The head of the 1 ← 0 band of ¹³⁷Ba⁷⁹Br

For the ²Σ⁺ state of ¹³⁷Ba⁷⁹Br, with electron spin ignored, let ρ = r/(2.894 Å) > 0 be the scaled bond length and z = 1 − 1/ρ. At rotational quantum number J, in cm⁻¹,

H_J = 0.04021(−d²/dρ² + J(J + 1)/ρ²) + V, V = 221600z² − 287000z³ − 334000z⁴ − 118000z⁵ + 22000000z⁶.

The constant B = 0.04021 belongs to the reduced mass 50.061 u. V was fitted to CCSD(T)/def2-TZVPP energies from 2.63 to 3.24 Å (rms error 0.8 cm⁻¹ about its unrounded minimum) and made to keep a single well outside that range; the rounded numbers define H_J.

Its eigenvalues are E(v, J), v = 0, 1, …. The R branch has lines R(J) = E(1, J + 1) − E(0, J). Find a J at which they stop rising and turn back, and prove it. All claims are about this model, not about experiment.

Bounds, including derived ones, are rounded outwards (lower ones down, upper ones up). Widths come from the rounded bounds, not all of which are printed.

An uncertified grid solution has rotational constants B₀ = 0.0401509 and B₁ = 0.0400324. With m = J + 1 the lines are then near 187.82 + 0.0801833m − 0.0001185m², highest at J ≈ 337.3. The centrifugal term −4Dm³, with D = 0.04021²/221600 = 7.30×10⁻⁹, moves this to 303.1, and the grid's own lines peak at J = 292. A proof needs opposite signs for

R(292) − R(291) = E(1, 293) − E(1, 292) − E(0, 292) + E(0, 291),
R(293) − R(292) = E(1, 294) − E(1, 293) − E(0, 293) + E(0, 292).

Upper bounds alone decide neither. Sharp lower bounds up to v = 1 need a rough one on v = 2. Sturm's theorem gives V ≥ 175000(z + 0.0027)² − 7 on z < 1. This Kratzer potential has the exact levels 175000·1.0027²·(1 − g/n²) − 7, with g = 175000/0.04021 = 4352151.21 and n = v + ½ + √(g + (J + ½)²). Hence E(2, 291) ≥ 3771.3 (n = 2108.948066), E(2, 292) ≥ 3793.9 (n = 2109.086684), E(2, 293) ≥ 3816.6 (n = 2109.225767) and E(2, 294) ≥ 3839.4 (n = 2109.365315).

At J = 293, the 2 functions ρ^(2280.3 + k) exp(−2240ρ), k = 0, 1, have Ritz values θ = 3498.408, 3675.827, rounded up. The residuals (H − θᵢ)φᵢ of the Ritz vectors have the Gram matrix

G ≈ [5.367, −1.724; −1.724, 20.82].

The distances to 3816.6 are d = 318.2, 140.8. Lehmann's lower bounds are the eigenvalues of the matrix form of Temple's formula,

θᵢδᵢⱼ − Gᵢⱼ/√(dᵢdⱼ) ≈ [3498.391, 0.008; 0.008, 3675.679],

namely E(0, 293) ≥ 3498.390 and E(1, 293) ≥ 3675.679.

The table's first two rows take their upper bounds from ρ^2280.3 to ρ^2281.3, times exp(−2240ρ), and each later row adds one power at either end. Widths of enclosures are relative to 2B = 0.08042, the spacing of lines near the band's origin. Bounds that are not printed are kept to 7 decimals. Lehmann's times leave out optimizing the Kratzer potential and the exponents.

lower bounds | width of E(0, 293) | width of E(1, 293) | R(292) − R(291) | R(293) − R(292) | time
Kratzer | 10700% | 28000% | [−32, 32] | [−32, 32] | 200 ms
Lehmann, 2 functions | 22% | 184% | [−0.18, 0.17] | [−0.17, 0.17] | 20 ms
Lehmann, 4 functions | 0.064% | 180% | [−0.15, 0.15] | [−0.15, 0.15] | 20 ms
Lehmann, 6 functions | 0.0062% | 0.11% | [0.00020, 0.00039] | [−0.00012, 0.00007] | 30 ms
Lehmann, 8 functions | 0.00012% | 0.0015% | [0.0002919, 0.0002943] | [−0.0000273, −0.0000245] | 40 ms
Lehmann, 10 functions | 0.00012% | 0.00025% | [0.0002929, 0.0002934] | [−0.0000261, −0.0000256] | 40 ms

Both signs are first decided with 8 functions. The last row gives

J | E(0, J) | E(1, J + 1) | R(J)
291 | [3452.8969751, 3452.8969752] | [3653.0737386, 3653.0737387] | [200.1767634, 200.1767636]
292 | [3475.6110231, 3475.6110232] | [3675.7880797, 3675.7880799] | [200.1770565, 200.1770568]
293 | [3498.3977582, 3498.3977583] | [3698.5747890, 3698.5747891] | [200.1770307, 200.1770309]

So the R branch of ¹³⁷Ba⁷⁹Br turns back at J = 292, about 12.4 cm⁻¹ above the band's origin. The rigid estimate 337.3 is 45 lines too late, and the corrected one, 303.1, is 11 lines too late.

Gaps and ratios use the printed bounds unless stated. Intermediate decimals and uncertified values are each rounded from full precision, but the formula for the lines and both estimates of J use the printed constants.